Concavity between exact solutions for a sextic potential in four dimensions

(a) A particle in four dimensions has H = −∇² + V with V = r⁶/4 + 2r⁴ − r²/2 (ħ²/2m = 1). E₀ is its lowest energy. Enclose E₀ using nearby potentials whose lowest states are known in closed form.
(b) As in (a), with V = 4r⁶ + 8r⁴ − 14r².
(c) As in (a), with V = 9r⁶ + 12r⁴ − 23r².

Bounds, including those on roots, are rounded outwards (lower ones down, upper ones up). Gaps and percentages come from the rounded numbers as printed.

(a) The ground state has no node, so work among radial states. Here ∇²ψ = ψ″ + 3ψ′/r, with weight r³.

Let λ be the coefficient of r² in V, here −1/2. The lowest level E(λ) is a minimum of linear functions, so it is concave. With φ = e^(−r⁴/8 − r²),
  Hφ = [(λ − 1)r² + 8]φ
  H(r²φ) = [(λ + 1)r⁴ + 16r² − 8]φ
  H(r⁴φ) = [(λ + 3)r⁶ + 24r⁴ − 24r²]φ
At λ = 1 − 2N, H keeps polynomials of degree N in r², times φ. The N + 1 eigenfunctions so found have at most N nodes, so they are the lowest.

N = 0, λ = 1: E = 8.

N = 1, λ = −1: the matrix [[8, −8], [−2, 16]] has the characteristic polynomial E² − 24E + 112, with lowest root 12 − 4√2, between 6.3431 and 6.3432.

N = 2, λ = −3: the matrix [[8, −8, 0], [−4, 16, −24], [0, −2, 24]] has the characteristic polynomial E³ − 48E² + 624E − 1920, with lowest root between 4.4719 and 4.472.

The chord from N = 0 to 1 lies under the curve, so E₀ ≥ (1/4)(8) + (3/4)(6.3431) ≥ 6.7573. The chord from N = 2 to 1, continued, lies over it: E₀ ≤ (5/4)(6.3432) − (1/4)(4.4719) ≤ 6.8111.

A trial state does better. Take ψ = (1 + r²)φ with φ = e^(−5r²/3), so that ψ′/φ = −10r³/3 − 4r/3. Averaging over the normalized φ², ⟨rⁿ⁺²⟩/⟨rⁿ⟩ = 3(n + 4)/20, so ⟨r²⟩ = 3/5, ⟨r⁴⟩ = 27/50, ⟨r⁶⟩ = 81/125, ⟨r⁸⟩ = 243/250 and ⟨r¹⁰⟩ = 2187/1250. Then
  norm = ⟨r⁴ + 2r² + 1⟩ = 27/50 + 6/5 + 1 = 137/50
  kinetic = ⟨100r⁶/9 + 80r⁴/9 + 16r²/9⟩ = 36/5 + 24/5 + 16/15 = 196/15
  potential = ⟨r¹⁰/4 + 5r⁸/2 + 15r⁶/4 + r⁴ − r²/2⟩ = 2187/5000 + 243/100 + 243/100 + 27/50 − 3/10 = 27687/5000
and E₀ ≤ (196/15 + 27687/5000)/(137/50) < 6.7899.

So 6.7573 ≤ E₀ ≤ 6.7899, a gap of 0.48% of the zero-point energy (6.81). Numerically (uncertified) E₀ ≈ 6.77549. On the same scale the lower bound misses it by 0.27%, and the upper bounds 6.8111 and 6.7899 by 0.52% and 0.21%.

(b) Let λ be the coefficient of r² in V, here −14. With φ = e^(−r⁴/2 − r²),
  Hφ = [(λ + 8)r² + 8]φ
  H(r²φ) = [(λ + 16)r⁴ + 16r² − 8]φ
  H(r⁴φ) = [(λ + 24)r⁶ + 24r⁴ − 24r²]φ
At λ = −8N − 8, H keeps polynomials of degree N in r², times φ.

N = 0, λ = −8: E = 8.

N = 1, λ = −16: the matrix [[8, −8], [−8, 16]] has the characteristic polynomial E² − 24E + 64, with lowest root 12 − 4√5, between 3.0557 and 3.0558.

N = 2, λ = −24: the matrix [[8, −8, 0], [−16, 16, −24], [0, −8, 24]] has the characteristic polynomial E³ − 48E² + 384E + 1536, with lowest root between −2.8918 and −2.8917.

The chord from N = 0 to 1 lies under the curve, so E₀ ≥ (1/4)(8) + (3/4)(3.0557) ≥ 4.2917. The chord from N = 2 to 1, continued, lies over it: E₀ ≤ (5/4)(3.0558) − (1/4)(−2.8918) ≤ 4.5427.

A trial state does better. Take ψ = (1 + 3r²)φ with φ = e^(−5r²/2), so that ψ′/φ = r − 15r³. Averaging over the normalized φ², ⟨rⁿ⁺²⟩/⟨rⁿ⟩ = (n + 4)/10, so ⟨r²⟩ = 2/5, ⟨r⁴⟩ = 6/25, ⟨r⁶⟩ = 24/125, ⟨r⁸⟩ = 24/125 and ⟨r¹⁰⟩ = 144/625. Then
  norm = ⟨9r⁴ + 6r² + 1⟩ = 54/25 + 12/5 + 1 = 139/25
  kinetic = ⟨225r⁶ − 30r⁴ + r²⟩ = 216/5 − 36/5 + 2/5 = 182/5
  potential = ⟨36r¹⁰ + 96r⁸ − 74r⁶ − 76r⁴ − 14r²⟩ = 5184/625 + 2304/125 − 1776/125 − 456/25 − 28/5 = −7076/625
and E₀ ≤ (182/5 − 7076/625)/(139/25) = 15674/3475 < 4.5106.

So 4.2917 ≤ E₀ ≤ 4.5106, a gap of 2.4% of the zero-point energy (9.03). Numerically (uncertified) E₀ ≈ 4.37676. On the same scale the lower bound misses it by 0.94%, and the upper bounds 4.5427 and 4.5106 by 1.8% and 1.5%.

(c) Let λ be the coefficient of r² in V, here −23. With φ = e^(−3r⁴/4 − r²),
  Hφ = [(λ + 14)r² + 8]φ
  H(r²φ) = [(λ + 26)r⁴ + 16r² − 8]φ
  H(r⁴φ) = [(λ + 38)r⁶ + 24r⁴ − 24r²]φ
At λ = −12N − 14, H keeps polynomials of degree N in r², times φ.

N = 0, λ = −14: E = 8.

N = 1, λ = −26: the matrix [[8, −8], [−12, 16]] has the characteristic polynomial E² − 24E + 32, with lowest root 12 − 4√7, between 1.4169 and 1.417.

N = 2, λ = −38: the matrix [[8, −8, 0], [−24, 16, −24], [0, −12, 24]] has the characteristic polynomial (E − 40)(E² − 8E − 96), with lowest root 4 − 4√7, between −6.5831 and −6.583.

The chord from N = 0 to 1 lies under the curve, so E₀ ≥ (1/4)(8) + (3/4)(1.4169) ≥ 3.0626. The chord from N = 2 to 1, continued, lies over it: E₀ ≤ (5/4)(1.417) − (1/4)(−6.5831) ≤ 3.4171.

A trial state does better. Take ψ = (1 + 5r²)φ with φ = e^(−3r²), so that ψ′/φ = 4r − 30r³. Averaging over the normalized φ², ⟨rⁿ⁺²⟩/⟨rⁿ⟩ = (n + 4)/12, so ⟨r²⟩ = 1/3, ⟨r⁴⟩ = 1/6, ⟨r⁶⟩ = 1/9, ⟨r⁸⟩ = 5/54 and ⟨r¹⁰⟩ = 5/54. Then
  norm = ⟨25r⁴ + 10r² + 1⟩ = 25/6 + 10/3 + 1 = 17/2
  kinetic = ⟨900r⁶ − 240r⁴ + 16r²⟩ = 100 − 40 + 16/3 = 196/3
  potential = ⟨225r¹⁰ + 390r⁸ − 446r⁶ − 218r⁴ − 23r²⟩ = 125/6 + 325/9 − 446/9 − 109/3 − 23/3 = −659/18
and E₀ ≤ (196/3 − 659/18)/(17/2) = 517/153 < 3.3791.

So 3.0626 ≤ E₀ ≤ 3.3791, a gap of 3.0% of the zero-point energy (10.7). Numerically (uncertified) E₀ ≈ 3.18389. On the same scale the lower bound misses it by 1.1%, and the upper bounds 3.4171 and 3.3791 by 2.2% and 1.8%.